Barta bounds for the 3dδ level of LiH³⁺ at R = 4

An electron in ℝ³ has H = −½Δ − 3/r_A − 1/r_B in atomic units, with A and B fixed 4 apart. With ξ = (r_A+r_B)/4 and η = (r_B−r_A)/4, 3dδ is ρ²e^(2iφ)f(ξ)g(η), in cylindrical ρ and φ, where f has no node and g has no node. We enclose its energy E without any integral.

Bounds are rounded outwards (lower ones down, upper ones up). Gaps come from the printed bounds.

The atomic ψ = ρ²e^(2iφ)exp(−r_A) has Hψ/ψ = −1/2 − 1/r_B, which has no floor. With both cusps, ρ²e^(2iφ)exp(−r_A − (1/3)r_B) has Hψ/ψ = −5/9 − (1/3)cos θ, where AB subtends θ at the electron, so −8/9 ≤ E ≤ −2/9.

For E = −(1/8)p², 2r_Ar_B(H−E) acts on fg as the sum of
X = −(ξ²−1)∂² − 6ξ∂ + p²(ξ²−1) − 16ξ and Y = −(1−η²)∂² + 6η∂ + p²(1−η²) − 8η.
X's lowest eigenvalue α and Y's lowest β grow with p and cancel at 3dδ, so α + β ≥ 0 at some p proves E ≥ −(1/8)p². By Barta's inequality they lie within the ranges of Xf/f and Yg/g for positive trial functions.

From below, take p = 2.405, t = (ξ−1)/(ξ+1) in [0,1), and f = (ξ+1)^(0.33) e^(−2.405ξ)h(t). Then Xf/f has the term (4.81×3.33 − 16)ξ ≥ 0.0173, and the rest is −2.5773 − 0.7689t − [t(1−t)²h″ + (3 − 10.96t − 1.66t²)h′]/h. Put h = exp(∫v dt) with v = 0.06. That makes the rest
−2.7573 − 0.1149t + 0.1068t² − 0.0036t³,
whose turning and end values are −2.7573 at t = 0, −2.7888 at 0.55 and −2.7690 at 1. Adding the ξ term's 0.0173, α ≥ −2.772.
Put g = exp(∫v dη) with v = 1.41 + 0.55η. Then Yg/g = 5.7840 − 8η − 5.7840η² − (1−η²)(2.5381 + 1.551η + 0.3025η²) + 6η(1.41 + 0.55η)
= 3.2459 − 1.091η − 0.2484η² + 1.551η³ + 0.3025η⁴,
whose turning and end values are 2.8400 at η = −1, 3.5578 at −0.46, 2.8510 at 0.50 and 3.7600 at 1. So β ≥ 2.840, α + β ≥ 0.068, and E ≥ −(1/8)(2.405)² ≥ −0.724. Here and below, coefficients are shown rounded, but each step and value uses the exact ones.

From above, take p = 2.375, and f = (ξ+1)^(0.36) e^(−2.375ξ)h(t). Then Xf/f has the term (4.75×3.36 − 16)ξ ≤ −0.04, and the rest is −2.79 − 0.8496t − [t(1−t)²h″ + (3 − 10.78t − 1.72t²)h′]/h. Put h = exp(∫v dt) with v = 0.07. That makes the rest
−3 − 0.0999t + 0.1302t² − 0.0049t³,
whose turning and end values are −3.0000 at t = 0, −3.0194 at 0.39 and −2.9746 at 1. Adding the ξ term's −0.04, α ≤ −3.014.
Put g = exp(∫v dη) with v = 1.57 + 0.26η. Then Yg/g = 5.6406 − 8η − 5.6406η² − (1−η²)(2.7249 + 0.8164η + 0.0676η²) + 6η(1.57 + 0.26η)
= 2.9157 + 0.6036η − 1.4233η² + 0.8164η³ + 0.0676η⁴,
whose turning and end values are 0.1400 at η = −1, 2.9915 at 0.28, 2.9330 at 0.78 and 2.9800 at 1. So β ≤ 2.992, α + β ≤ −0.022, and E ≤ −(1/8)(2.375)² ≤ −0.7050.

At p = 2.405, α's floor −2.772 becomes −3.33 without the coefficient 0.06. At p = 2.405, β's floor 2.840 becomes −4.70 without the coefficient 1.41 and −0.46 without the coefficient 0.55. Without (ξ+1)^(0.33), Xf/f would fall like −1.57ξ and give no bound.

Tuning p and the polynomials in the two exponents, of the listed degrees in t and η, gives these bounds on E. It starts from a fit to the finite-difference results below. The slack is how far the floors lie under α and β at the true p.
degrees | lower | upper | gap/(−E) | slack under α, β | time
0, 0 | −1.63 | −0.45 | 166% | 0.6, 11 | 4 ms
0, 1 | −0.890 | −0.691 | 28% | 0.6, 3 | 30 ms
1, 2 | −0.719 | −0.708 | 1.5% | 0.001, 0.2 | 80 ms
1, 3 | −0.7125 | −0.7103 | 0.31% | 0.001, 0.02 | 80 ms
2, 4 | −0.711519 | −0.711481 | 0.0053% | 9×10⁻⁵, 0.0003 | 80 ms
3, 6 | −0.7115062 | −0.7115003 | 0.00083% | <10⁻⁶, 6×10⁻⁵ | 0.1 s
4, 8 | −0.71150387 | −0.71150375 | 1.7×10⁻⁵% | <10⁻⁶, 2×10⁻⁶ | 0.2 s

Finite differences, uncertified, give E ≈ −0.711504 and α = −β ≈ −2.965. At degree 2, the best Yg/g touches its floor at −1.00 (weight 0.08) and 0.50 (weight 0.92), the weights being the Lagrange multipliers of the search for the highest floor. As a distribution these have ⟨η⟩ = 0.38 and ⟨η²⟩ = 0.31, against the true 0.40 and 0.26.